Weighted clusters for the spin-1/2 XY model on the square lattice, Δ = 0

Spins 1/2 sit on the infinite square lattice. Its 2D cell has one site (A), and A(1,0) is A shifted by (1,0) cells. Each cell's two bonds are equivalent, with J = 1: A–A(1,0), A–A(0,1).
H = Σ J (SˣᵢSˣⱼ + SʸᵢSʸⱼ + Δ SᶻᵢSᶻⱼ) counts each bond once, with Δ = 0 and ħ = 1. Bound the ground-state energy per site, e.

Bounds are rounded outwards (lower ones down, upper ones up). Unless stated otherwise, gaps and percentages come from the printed numbers.

Let t be the mean of ⟨SˣSˣ + SʸSʸ⟩ over the bonds and z that of ⟨SᶻSᶻ⟩ over the bonds. Then e = 2t. One bond splits by its total Sᶻ, with levels −0.5, 0.5, 0. Term by term, e ≥ −2 × 0.5 = −1.0000.

Any state bounds e from above. These repeat a unit along the given cell vectors, perhaps with commuting or disjoint gates on top, so that interval arithmetic can evaluate them on the infinite lattice.
optimized unit | repeated by | e ≤
two unentangled spins | (1,1) (1,−1) | −0.5 + 10⁻⁶
two spins with 4 commuting gates exp(−iθSᶻSᶻ), one a bond, in local axes | (1,1) (1,−1) | −0.5395
one 16-site cluster | (4,0) (0,4) | −0.5342
one 16-site cluster joined by three 4-site gates | (4,0) (0,4) | −0.5451

For Anderson's cluster bound, spread one cell's total couplings, 2 for t and 0 for z, over the matching terms in a cluster, to make an operator W. Averaged over its symmetry copies, ⟨W⟩ = e in the ground state, so e ≥ λ for its lowest eigenvalue λ. The weights can be tuned, and other terms added with weights that cancel over equivalent places, since neither changes that average. These are six of 37 clusters tried with tuned weights, each the best trade-off of bound and simplicity in its size range, except V, picked as a weaker contrast:
I, A with its four neighbours: A, A(1,0), A(−1,0), A(0,1), A(0,−1)
II, A with its four neighbours and two further sites: A, A(−1,0), A(1,0), A(0,1), A(0,−1), A(−1,1), A(−1,−1)
III, A with its four neighbours and four further sites: A, A(1,0), A(−1,0), A(0,1), A(0,−1), A(1,1), A(1,−1), A(−1,1), A(−1,−1)
IV, a square with its eight neighbours: A, A(1,0), A(1,1), A(0,1), A(−1,0), A(0,−1), A(2,0), A(1,−1), A(−1,1), A(0,2), A(2,1), A(1,2)
V, a bond with its six neighbours and four further sites: A, A(1,0), A(−1,0), A(2,0), A(−2,0), A(3,0), A(−3,0), A(4,0), A(0,1), A(0,−1), A(1,1), A(1,−1)
VI, a square with its eight neighbours and two further sites: A, A(1,0), A(1,1), A(0,1), A(−1,0), A(1,2), A(−1,1), A(0,2), A(0,−1), A(2,1), A(2,0), A(1,−1), A(−1,−1), A(2,2)

The table has certified lower bounds on e, with the number of free weights in brackets. The gap is from a row's best bound to the best trial state's energy, relative to that energy's magnitude, 0.5451.
cluster | sites | bonds | equal weights | tuned weights | added pair terms | added four-site terms | gap | seconds
I | 5 | 4 | −0.6124 | none free | none free | none free | 12% | <0.1
II | 7 | 8 | −0.6151 | −0.5944 (8) | −0.5879 (18) | −0.5872 (115) | 7.7% | 0.5
III | 9 | 12 | −0.5990 | −0.5855 (2) | −0.5786 (6) | −0.5781 (38) | 6.1% | 0.9
IV | 12 | 16 | −0.6005 | −0.5713 (4) | −0.5691 (10) | not run | 4.4% | 1
V | 12 | 13 | −0.6252 | −0.5799 (10) | −0.5707 (32) | not run | 4.7% | 5
VI | 14 | 20 | −0.5876 | −0.5683 (8) | −0.5640 (40) | not run | 3.5% | 14
On VI, tuned weights close 45% of the gap from −0.5876 and added pair terms 10%.

Number the sites of IV from 1 to 12. Each row's terms share its weight evenly.
for | terms | equal weight | mean in a ground state of that W | tuned weight
t | 1–2, 1–4, 2–3, 3–4 | 0.5 | −0.270 | 1.41
t | 1–5, 1–6, 2–7, 2–8, 3–11, 3–12, 4–9, 4–10 | 1 | −0.280 | 0.72
t | 5–9, 6–8, 7–11, 10–12 | 0.5 | −0.372 | −0.13
z | 1–2, 1–4, 2–3, 3–4 | 0 | −0.046 | −0.55
z | 1–5, 1–6, 2–7, 2–8, 3–11, 3–12, 4–9, 4–10 | 0 | −0.061 | 0.37
z | 5–9, 6–8, 7–11, 10–12 | 0 | −0.129 | 0.18
Equal weights let t be −0.372 on 5–9 but −0.270 on the equivalent 1–2. Tuning gives these two terms the weights −0.033 and 0.35, and both means become −0.286 in a mixture of the tuned W's lowest states. For total Sᶻ = 0, 1, 2, 3, 4, W's lowest levels are −0.5712, −0.5649, −0.5451, −0.5076, −0.4386, and no other sector goes below the least of them. With these rounded weights, interval Cholesky factorization proves W ≥ −0.5713, so e ≥ −0.5713.

That optimum still tells apart operators that the lattice makes equivalent. Added terms equalize the sets (a) and (b) in turn, each the best of up to four tried, using four of the six further free weights.
set | added terms | mean just before its turn | weight
(a) | Sᶻ₁Sᶻ₃, Sᶻ₂Sᶻ₄ | −0.016 | −0.49
(a) | Sᶻ₁Sᶻ₈, Sᶻ₂Sᶻ₁₁, Sᶻ₃Sᶻ₇, Sᶻ₄Sᶻ₁₂, Sᶻ₄Sᶻ₅, Sᶻ₂Sᶻ₆, Sᶻ₁Sᶻ₉, Sᶻ₃Sᶻ₁₀ | −0.004 | 0.5
(a) | Sᶻ₅Sᶻ₆, Sᶻ₇Sᶻ₈, Sᶻ₉Sᶻ₁₀, Sᶻ₁₁Sᶻ₁₂ | −0.011 | −0.01
(b) | SˣSˣ + SʸSʸ on 1–3, 2–4 | 0.247 | −0.47
(b) | SˣSˣ + SʸSʸ on 1–8, 1–9, 2–6, 2–11, 3–7, 3–10, 4–5, 4–12 | 0.251 | 0.41
(b) | SˣSˣ + SʸSʸ on 5–6, 7–8, 9–10, 11–12 | 0.255 | 0.06
The six earlier weights are now 1.08, 0.98, −0.06, −0.29, 0.16, 0.13. With this rounding, W ≥ −0.5692, so e ≥ −0.5692, a gain of 0.0021. With unrounded weights, the two steps bring 55% and 45% of the gain. The table's −0.5691 comes from a separate certificate, with all ten free weights tuned to seven decimals.

The best lower bound is the table's entry for VI with added pair terms, whose certificate isn't printed. So −0.5640 ≤ e ≤ −0.5451, which is 0.0451 to 0.0640 below the unentangled state's −0.5. Quantum Monte Carlo on 900 sites at temperature 1/40 gives an uncertified −0.5489 ± 0.0001, 80% of the way from the lower bound to the upper.
uncertified mean | optimum of cluster VI | best trial state | difference × coefficient in e
t | −0.2820 | −0.2726 | 0.0188
z | −0.0460 | −0.0409 | 0.0000
The last column adds up to 0.0188, which differs from cluster VI's gap of 0.0189 owing to rounding.

Retuning cluster IV, without added terms, at other values of Δ gives these bounds, beside its uncertified means:
Δ | e ≥ | t | z
−0.6 | −0.5223 | −0.28 | −0.03
−0.4 | −0.5365 | −0.28 | −0.04
−0.2 | −0.5527 | −0.28 | −0.04
0.2 | −0.5925 | −0.28 | −0.06
0.4 | −0.6170 | −0.28 | −0.07
0.8 | −0.6804 | −0.26 | −0.10
Used as a trial state at another Δ, the original ground state has energy e + (2z)(Δ), which can't be below that row's bound. Since e ≤ −0.5451, Δ = 0.8 gives z ≥ (−0.6804 + 0.5451)/1.6 ≥ −0.085 and Δ = −0.6 gives z ≤ (−0.5223 + 0.5451)/(−1.2) ≤ −0.019.